Ground state of 25 particles with the Yukawa repulsion exp(−3r)/r in a 2D harmonic trap

25 identical classical particles move in 2 dimensions, each with the energy U = ρ²/2 at distance ρ from the centre. Each of the 300 pairs adds v = exp(−3r)/r, with r the straight-line distance. Enclose the lowest energy E₀ over all configurations.

Bounds are rounded outwards (lower ones down, upper ones up). Gaps come from the printed bounds, and shares of the gap are rounded so that they add up.

The tangent in r² at r = 1.33 gives v ≥ 0.048613 − 0.01962r² (rounded outwards). As Σ_pairs r² ≤ 25 Σρ², each particle is left with U − 0.4905ρ² ≥ 0, and E₀ ≥ 14.5. A regular 25-gon at ρ = 1.54 has the distances 0.386, 0.766, 1.134, 1.484, 1.81, 2.108, 2.373, 2.601, 2.787, 2.929, 3.025, 3.074. Unrounded, they give v = 0.8136, 0.1312, 0.02939, 0.007860, 0.002418, 0.0008493, 0.0003410, 0.0001573, 8.393×10⁻⁵, 5.209×10⁻⁵, 3.779×10⁻⁵, 3.216×10⁻⁵, with U = 1.1858, so E₀ ≤ 54.3.

The best of 600 numerical descents (one mirror line), with its particles grouped by ρ, and with distances and energies from the unrounded positions:
particles | ρ | azimuths φ (°) | nearest r | ΣU | Σv within
3 | 0.359 | 55 176 295 | 0.62 | 0.19285 | 0.74977
3 | 0.8 | 115 235 355 | 0.62 to 0.64 | 0.95720 | 0.03416
6 | 0.97 to 0.98 | 35 75 155 195 276 316 | 0.62 to 0.64 | 2.84080 | 0.69344
13 | 1.48 to 1.64 | 0 27 55 84 111 138 167 194 222 249 276 304 333 | 0.67 to 0.74 | 16.03087 | 1.92221
Pairs between rows add 1.16326 (1 with 2), 1.63639 (1 with 3), 0.31570 (1 with 4), 1.64305 (2 with 3), 1.05869 (2 with 4), 2.77149 (3 with 4). The total, verified and rounded up, gives E₀ ≤ 32.010.

Let K(x, x′) = Σ_m K_m(ρ, ρ′) cos m(φ − φ′). If each K_m is a positive semidefinite form in a few functions of ρ, then Σ_ij K, with i = j included, is a sum of squares. Subtracting it and sharing the one-body terms among the pairs gives E₀ ≥ 300 min [v − 2K(x, x′) + W(x) + W(x′)] with W = [U − K(x, x)]/24. With functions adapted to the trial configuration above, a semidefinite program picks K at sampled positions, and the minimum is then bounded rigorously on small cells, and far out by the growth of U. Its dual, the relaxed optimum, is a pair distribution that no configuration need have. The table gives its (uncertified) particle count and mean ρ in zones cut midway between the rows above, omitting zones with under 0.01 and merging neighbours whose means nearly coincide. Gaps are relative to 25a|v′(a)| = 15.0, with a = 0.670 the median nearest distance.
functions for m = 0, 1, … | relaxed optimum | lower bound | gap | seconds
4 2 1 1 1 | 0.42 at 0.4, 18.92 at 0.82, 0.94 at 1.07, 4.72 at 1.65 | 20.9 | 74% | 6.9
5 3 2 2 2 1 1 1 | 8.55 at 0.57, 4.65 at 1.13, 11.8 at 1.44 | 27.18 | 32% | 6.3
6 5 4 4 3 3 2 2 1 1 1 | 2.05 at 0.23, 6.96 at 0.78, 2.36 at 1.03, 13.63 at 1.52 | 31.225 | 5.2% | 7.9
8 7 6 6 5 5 4 4 3 3 2 2 2 1 1 1 1 | 3.72 at 0.41, 8.72 at 0.95, 12.56 at 1.58 | 31.871 | 0.93% | 16
11 9 8 8 8 7 7 6 6 5 5 4 4 4 3 3 2 2 2 2 1 1 1 | 3.34 at 0.38, 2.06 at 0.81, 6.9 at 0.98, 12.7 at 1.58 | 31.933 | 0.51% | 30

A harmonic costs nothing on a thin ring where its own sum vanishes. On the trial's largest row, the unrounded angles give Σ_ij cos m(φ − φ′) = 0.001, 0.004, 0.05, 0.07, 0.002, 0.02, 0.01, 0.002, 0.38, 0.5, 0.09, 0.15, 164.85, 0.23 for m = 1 to 14. Of the best kernel's gap of 0.077 (with shares from unrounded values), 17% is the trial's Σ_ij K, led by m = 0 (4%) and m = 9 (4%). Passing from sampled positions to whole cells loses 53%, and the rest is pairs above the minimum.

The number n of particles with ρ < 1.25 is 12 in the trial and 12.3 in the best kernel's relaxed optimum. Once n is fixed, pairs with two, one or no particles there can have separate minima. For n = 12 a new kernel gives 66 × 0.105983 + 156 × 0.106421 + 78 × 0.107002 ≥ 31.942. One more kernel is made for n = 0 to 11 together and one for n = 13 to 25 together (121 s in all), and each n takes the best bound from any kernel, the earlier ones included:
n | E, at least
0 to 9 | 32.060
10 | 32.017
11 | 31.973
12 | 31.942
13 | 31.945
14 | 31.964
15 | 31.984
16 | 32.004
17 to 25 | 32.023
Bounds above 32.010 rule out all but n = 11 to 16 for a ground state. In all, 31.942 ≤ E₀ ≤ 32.010, a gap of 0.45% against the tangent's 117%.